Where are the electrons of Xe¹⁰⁺?

Xe¹⁰⁺ (ruthenium-like xenon) has 44 electrons and a fixed nucleus, with H = Σᵢ(−½∇ᵢ² − 54/rᵢ) + W (continuum, nonrelativistic, atomic units), where W sums 1/rᵢⱼ over 946 pairs. Let n count the electrons within R of the nucleus. Bound ⟨n⟩ in an exact ground state, of energy E, for R = 0.038, 0.14, 0.46 and 1.2 bohr.

Bounds are rounded outwards (lower ones down, upper ones up). The gap and percentages come from the printed numbers.

The Hartree–Fock determinant [Kr] 4d⁸ ³F gives E ≤ −7203. So for any number t, a lower bound L on H + tn gives, in the ground state, t⟨n⟩ ≥ L − E ≥ L + 7203. Smearing the 44 electrons to Gaussians of width s lowers their repulsion, and their difference from a screening charge (charges q shaped like exp(−r²/a²)) has a positive Coulomb energy. Dropping that square gives Onsager's inequality W ≥ Σᵢu(rᵢ) − D, with u(r) = maxₛ[Σq erf(r/√(a² + s²))/r − 1/(√(2π)s)] and D = ΣΣqq′/√(π(a² + a′²)). That leaves independent electrons, whose lowest levels we add up. At t = 0, (q, a) = (1.8, 0.028), (6, 0.081), (16.7, 0.22), (19.4, 0.64) gives D ≤ 2546.52 (the unrounded sum of self-energies near 46.2, 177, 506, 235 and cross terms near 142, 153, 61.5, 482, 204, 540). At a few radii, with one term for each Gaussian and the smeared electron's self-energy last, adding the terms as rounded:

r | best s | u(r) | screened charge 54 − ru
0.02 | 0.020 | 53 + 80 + 85 + 34 − 20 = 232 | 49.4
0.05 | 0.029 | 33.1 + 70.7 + 83.5 + 34.1 − 13.8 = 207.6 | 43.6
0.1 | 0.045 | 17.9 + 52.4 + 78.7 + 33.8 − 8.9 = 173.9 | 36.6
0.2 | 0.074 | 9.0 + 29.7 + 64.9 + 32.9 − 5.4 = 131.1 | 27.8
0.5 | 0.17 | 3.60 + 12.00 + 33.03 + 27.72 − 2.35 = 74.00 | 17.0
1 | 0.35 | 1.80 + 6.00 + 16.69 + 18.38 − 1.14 = 41.73 | 12.3
2 | 0.83 | 0.90 + 3.00 + 8.34 + 9.63 − 0.48 = 21.39 | 11.2

Lower bounds on the filled levels of −½∇² − 54/r + u are 1s² −1232.87, 2s² −195.53, 2p⁶ −185.47, 3s² −46.23, 3p⁶ −41.80, 3d¹⁰ −33.34, 4s² −13.77, 4p⁶ −12.11, 4d⁸ −9.15, so E ≥ −4819.68 − 2546.52 ≥ −7367. That gap, 164 or 2.3% of the upper bound's size, gets divided by t, so t can't be small, while a large t distorts the atom.

The term tn is a barrier of radius R for t > 0, which bounds the count from below, and a well for t < 0, which bounds it from above. The screening is refitted each time. The table has the best t tried from a round series, and, if that gives information, a smaller and a larger one.

R | t | L | count
0.038 | 300 | −6798 | ≥ 1.3
0.038 | 700 | −6132 | ≥ 1.5
0.038 | 1500 | −5221 | ≥ 1.3
0.038 | −200 | −7781 | ≤ 2.9
0.038 | −500 | −8462 | ≤ 2.6
0.038 | −1000 | −9821 | ≤ 2.7
0.14 | 70 | −6699 | ≥ 7.2
0.14 | 150 | −6038 | ≥ 7.7
0.14 | 300 | −5224 | ≥ 6.5
0.14 | −50 | −7896 | ≤ 13.9
0.14 | −100 | −8481 | ≤ 12.8
0.14 | −200 | −9861 | ≤ 13.3
0.46 | 20 | −6818 | ≥ 19.2
0.46 | 50 | −6112 | ≥ 21.8
0.46 | 100 | −5449 | ≥ 17.5
0.46 | −15 | −7801 | ≤ 39.9
0.46 | −30 | −8272 | ≤ 35.7
0.46 | −70 | −9831 | ≤ 37.6
1.2 | 15 | −6793 | ≥ 27.3
1.2 | 30 | −6358 | ≥ 28.1
1.2 | 70 | −5370 | ≥ 26.1
1.2 | −500 | −29352 | ≤ 44.3 (no information)

For the barrier of height 50 and radius 0.46, (q, a) = (1.8, 0.028), (6.2, 0.081), (5.7, 0.2), (29.9, 0.68) gives D ≤ 1879.87 and, per electron, the lower bounds 1s² −1217.81, 2s² −176.50, 2p⁶ −167.51, 3s² −24.07, 3p⁶ −20.35, 3d¹⁰ −13.66, 4s² −11.33, 4p⁶ −9.52, 4f⁸ −6.45, so H + tn ≥ −4231.90 − 1879.87 ≥ −6112. Hence ⟨n⟩ ≥ (−6112 + 7203)/50 ≥ 21.8. Keeping the screening of t = 0 would give only 18.0.

For the well of depth 30 and radius 0.46, (q, a) = (1.8, 0.028), (6.1, 0.08), (22.6, 0.25), (13.4, 0.52) gives D ≤ 2925.65 and, per electron, the lower bounds 1s² −1249.47, 2s² −213.06, 2p⁶ −202.84, 3s² −64.42, 3p⁶ −59.98, 3d¹⁰ −51.54, 4s² −14.43, 4p⁶ −12.94, 4f⁸ −11.61, so H + tn ≥ −5345.60 − 2925.65 ≥ −8272. Hence ⟨n⟩ ≤ (−8272 + 7203)/(−30) ≤ 35.7. Keeping the screening of t = 0 would give only 37.0.

Taking the best rows, and that the count lies between 0 and 44:

R | subshells with ⟨r⟩ < R | determinant's count | certified count | enclosed charge 54 − ⟨n⟩
0.038 | 1s | 2.0 | 1.5 to 2.6 | 51.4 to 52.5
0.14 | 1s 2s 2p | 9.9 | 7.7 to 12.8 | 41.2 to 46.3
0.46 | 1s 2s 2p 3s 3p 3d | 27.9 | 21.8 to 35.7 | 18.3 to 32.2
1.2 | 1s 2s 2p 3s 3p 3d 4s 4p 4d | 42.8 | 28.1 to 44.0 | 10.0 to 25.9

The intervals span 55%, 52%, 50% and 37% of the determinant's counts. On average at most 15.9 electrons lie beyond 1.2 bohr.